⁹⁷Ag in the f5/2–p3/2–p1/2–g9/2 shell model with a contact force, spin 1/2

⁹⁷Ag is modelled as 19 protons outside an inert ⁷⁸Ni core, in the finite basis of the orbits 0f5/2, 1p3/2, 1p1/2 and 0g9/2 at ε = 0, 1.1, 2.5 and 4 MeV. They interact only through the contact force −C b³ δ(r₁ − r₂), for oscillator orbitals of length b, with C = 60 MeV. Bound E, the lowest of the 10 levels with spin I = 1/2 and either parity.

After allowing for any numerical error, bounds are rounded outwards (lower ones down, upper ones up). Gaps come from the printed numbers.

Some diagonal elements of the interaction V, in MeV:
p3/2–p3/2, J = 0, 2: −2.16, −0.43
p3/2–p1/2, J = 1, 2: 0, −0.86
p3/2–g9/2, J = 3…6: −0.73, 0, −0.23, 0
p1/2–p1/2, J = 0: −1.08
p1/2–g9/2, J = 4, 5: 0, −0.35
g9/2–g9/2, J = 0, 2, 4, 6, 8: −2.87, −0.70, −0.36, −0.21, −0.12
Between J = 0 pairs in f5/2, p3/2, p1/2, g9/2, V ≈ [−2.19, −1.01, −0.71, −2.35; −1.01, −2.16, −1.53, −1.21; −0.71, −1.53, −1.08, −0.85; −2.35, −1.21, −0.85, −2.87].

Average over all determinants of (f5/2)⁶ (p3/2)⁴ (p1/2)² (g9/2)⁷. Pair counts times means of the unrounded V are 15·(−0.4378) for f5/2–f5/2, 24·(−0.2054) for f5/2–p3/2, 12·(−0.2054) for f5/2–p1/2, 42·(−0.3040) for f5/2–g9/2, 6·(−0.7203) for p3/2–p3/2, 8·(−0.5402) for p3/2–p1/2, 28·(−0.1910) for p3/2–g9/2, 1·(−1.0804) for p1/2–p1/2, 14·(−0.1910) for p1/2–g9/2 and 21·(−0.3190) for g9/2–g9/2. With Σε = 37.4, this centroid, taken without regard to spin, is −13.77.

H is the sum over 171 pairs of V + (ε₁ + ε₂)/18, whose lowest eigenvalues are at least −5.949 (J = 0⁺), −1.798 (J = 2⁺), −1.794 (J = 0⁺), −0.760 (J = 2⁺) and −0.723 (J = 4⁺). So E ≥ 171·(−5.949) ≥ −1017.28. By Sasaki's bound one pair state holds at most (19 − 1)/2 = 9 pairs, so filling the multiplets gives E ≥ 9·(−5.949) + 45·(−1.798) + 9·(−1.794) + 45·(−0.760) + 63·(−0.723) ≥ −230.35.

Minimizing ⟨H⟩ over two-body density matrices that obey necessary conditions gives a lower bound. Coupled to good angular momentum, the matrix has 65 entries, with ⟨I²⟩ = 3/4. D, Q and G require ⟨O†O⟩ ≥ 0 for O = aa, a†a† and a†a, and T1 and T2 require ⟨O†O + OO†⟩ ≥ 0 for a†a†a† and a†a†a, in blocks labelled by the rank and parity of O. Where a row's optimum clearly violates a block not yet imposed, one is named.
conditions | blocks, largest size | E ≥ | gap | violated eigenvalue | time
D | 13, 6 | −640.97 | 10148% | G(1⁺): −28 | 20 ms
DQ | 26, 6 | −22.78 | 129% | G(1⁺): −0.13 | 30 ms
DG | 29, 9 | −19.06 | 69% | Q(0⁺): −0.21 | 50 ms
DQG | 42, 9 | −18.57 | 61% | T2(3/2⁺): −0.011 | 60 ms
+T1 | 63, 16 | −18.57 | 61% | T2(3/2⁺): −0.011 | 0.1 s
+T2 | 88, 50 | −18.55 | 60% | – | 1 s
From above, diagonalization in the better parity sector (87 states, 40 ms) gives −14.83. So −18.55 ≤ E ≤ −14.83 MeV, with the lower bound from the +T2 row, whose own certificate isn't printed. Gaps to that upper bound are shares of 6.17 MeV, the depth of V's lowest eigenvalue.

In the trial state, the DQG certificate's squares make up its gap of 3.74 MeV (G 99%, Q 1%). Of its 16 G blocks, these matter most. Listed, from unrounded values, are the lowest eigenvalue at the DQ optimum, the MeV lost if the block is dropped, its squares' value in the trial state, and the main transitions in its leading square.
block | eigenvalue | loss | value | transitions
(1⁺) | −0.13 | 0.12 | 1.37 | 51% f5/2→f5/2, 14% p3/2→f5/2, 13% f5/2→p3/2
(3⁺) | −0.13 | 0.025 | 0.33 | 62% f5/2→f5/2, 14% p3/2→p3/2, 14% p1/2→f5/2
(2⁻) | −0.05 | 0.013 | 0.002 | 91% g9/2→f5/2, 9% f5/2→g9/2
(4⁻) | −0.09 | 0.0073 | 1.32 | 46% g9/2→f5/2, 33% g9/2→p1/2, 9% g9/2→p3/2

The orbits' occupations (uncertified), and the number of pairs in the fullest J = 0 state:
optimum | f5/2 | p3/2 | p1/2 | g9/2 | pairs
DQ | 5.68 | 3.68 | 1.73 | 7.91 | 2.90
DQG | 5.84 | 3.89 | 1.90 | 7.38 | 1.94
+T1 | 5.84 | 3.89 | 1.90 | 7.38 | 1.94
+T2 | 5.84 | 3.89 | 1.90 | 7.37 | 1.93
diagonalization | 5.90 | 3.94 | 1.00 | 8.16 | 1.67

With ⟨H⟩ ≤ −14.82 (just above the upper bound) added, the last rung proves that the lowest state has, on average, 4.69 to 6.00 nucleons in f5/2, 2.58 to 4.00 in p3/2, 0.48 to 2.00 in p1/2 and 6.99 to 9.12 in g9/2.